Bottom of the lowest band, from local energies, in a face-centred cubic lattice with space group F4̄3m

A particle in the infinite continuum has H = −∇² + V, where

V = 6 C₁ − 2.5 C₂
C₁ = sin x sin y sin z
C₂ = cos 3x cos y cos z + cyclic

Lengths are in units of a/2π and energies of (2πħ/a)²/2m, for a cube of side a. Reciprocal vectors G = (h, j, l) have integer entries that are all even or all odd, and |G|² = h² + j² + l². Bound the least energy E₀, which is measured from V's mean. “+ cyclic” adds the two images, under x → y → z → x, of all the terms before it in its sum.

Bounds are rounded outwards (lower ones down, upper ones up). Percentages come from the printed numbers.

Term by term V ≥ −(6×1 + 2.5×3) = −13.5, and subdividing the cell proves V ≥ v = −7.51. To improve on E₀ ≥ −7.51, write H = (∇ + ∇S)†·(∇ + ∇S) + ε, with S real and periodic. Here ε = V + ∇²S − |∇S|² is the local energy of exp(−S). The first term is nonnegative and annihilates exp(−S), so min ε ≤ E₀ ≤ max ε (Barta).

Build S from C₁ and C₂. Each symmetrized wave C below has −∇²C = tC, so its coefficient in ∇Cᵢ·∇Cⱼ is that in CᵢCⱼ times (tᵢ + tⱼ − t)/2.

wave | t | size at most
C₁ | 3 | 1
C₂ | 11 | 3
C₃ = cos 2x + cos 2y + cos 2z | 4 | 3
C₄ = cos(2x + 2y) + cos(2x − 2y) + cyclic | 8 | 6
C₅ = cos 2x cos 2y cos 2z | 12 | 1
C₆ = sin 2x sin 2y sin 2z | 12 | 1
C₇ = cos 4x cos 2y + cos 4x cos 2z + cyclic | 20 | 6
C₈ = cos 4x cos 2y cos 2z + cyclic | 24 | 3
C₉ = sin 4x sin 2y sin 2z + cyclic | 24 | 3
C₁₀ = cos(4x + 4y) + cos(4x − 4y) + cyclic | 32 | 6
C₁₁ = cos 6x + cos 6y + cos 6z | 36 | 3
C₁₂ = cos 4x cos 4y cos 2z + cyclic | 36 | 3
C₁₃ = cos 6x cos 2y + cos 6x cos 2z + cyclic | 40 | 6
C₁₄ = cos 6x cos 2y cos 2z + cyclic | 44 | 3

C₁² = 1/8 − (1/8) C₃ + (1/16) C₄ − (1/8) C₅, so |∇C₁|² = 3/8 − (1/8) C₃ − (1/16) C₄ + (3/8) C₅
C₁C₂ = −(3/8) C₆ + (1/8) C₉, so ∇C₁·∇C₂ = −(3/8) C₆ − (5/8) C₉
C₂² = 3/8 + (1/4) C₃ + (3/16) C₄ + (3/4) C₅ + (1/4) C₇ + (1/2) C₈ + (1/8) C₁₀ + (1/8) C₁₁ + (1/4) C₁₂ + (1/8) C₁₃ + (1/8) C₁₄, so |∇C₂|² = 33/8 + (9/4) C₃ + (21/16) C₄ + (15/4) C₅ + (1/4) C₇ − (1/2) C₈ − (5/8) C₁₀ − (7/8) C₁₁ − (7/4) C₁₂ − (9/8) C₁₃ − (11/8) C₁₄

For S = s₁C₁ + s₂C₂, ε has mean −0.375 s₁² − 4.125 s₂², and its terms include C₁ times 6 − 3 s₁ and C₂ times −2.5 − 11 s₂.

The coefficients 2 and −5/22 would make ∇²S cancel V. Tuned for a term-by-term estimate, S = C₁ − 0.22 C₂ gives
ε = −0.57465 + 3 C₁ − 0.08 C₂ + 0.0161 C₃ − 0.001025 C₄ − 0.5565 C₅ − 0.165 C₆ − 0.0121 C₇ + 0.0242 C₈ − 0.275 C₉ + 0.03025 C₁₀ + 0.04235 C₁₁ + 0.0847 C₁₂ + 0.05445 C₁₃ + 0.06655 C₁₄.
The waves add up to at most 6.076 in size, so E₀ ≥ −6.66.

Tuned for the true minimum, S = 1.3 C₁ − 0.16 C₂ gives
ε = −0.73935 + 2.1 C₁ − 0.74 C₂ + 0.15365 C₃ + 0.072025 C₄ − 0.72975 C₅ − 0.156 C₆ − 0.0064 C₇ + 0.0128 C₈ − 0.26 C₉ + 0.016 C₁₀ + 0.0224 C₁₁ + 0.0448 C₁₂ + 0.0288 C₁₃ + 0.0352 C₁₄.
At (0, 0, 0), ε ≈ −2.22, and subdivision proves −2.36 ≤ ε ≤ 2.3 everywhere.

Since min ε is concave in S, it can be maximized numerically, and then proved by subdivision. The listed waves join S in order of their terms' sizes in the last ε above. The shortfall is measured from the upper end of −1.695 ≤ E₀ ≤ −1.694, which Ritz's method and a Schur complement give in 784 fully symmetric functions (the ground state is positive, so it has that symmetry).

waves in S | rounded coefficients of C₁, C₂ | E₀ ≥ | relative shortfall | time
C₁ and C₂ | 1.3, −0.17 | −2.35 | 39% | 1.8 s
+ C₅, C₉ | 1.6, −0.19 | −2.11 | 25% | 0.6 s
+ C₃, C₄, C₁₃ | 1.7, −0.20 | −2.00 | 18% | 0.8 s
+ C₆, C₇, C₈, C₁₀, C₁₁, C₁₂, C₁₄ | 1.7, −0.19 | −1.89 | 12% | 1.0 s

The dual of the first row minimizes the energy over densities subject only to the uncertainty relation ⟨−∇²⟩ ≥ (9/4) ⟨C₁⟩²/⟨3/8 − (1/8) C₃ − (1/16) C₄ + (3/8) C₅⟩ and those for other mixtures of C₁ and C₂. These means are uncertified:

mean of | relaxed density | ground state
C₁ | −0.58 | −0.49
C₂ | 0 | 0.094
−∇² | 1.2 | 1.5

Second-order perturbation theory gives −6²×(1/8)/3 − 2.5²×(3/8)/11 ≈ −1.713, which is provably too low, by about 1.1% of |E₀|.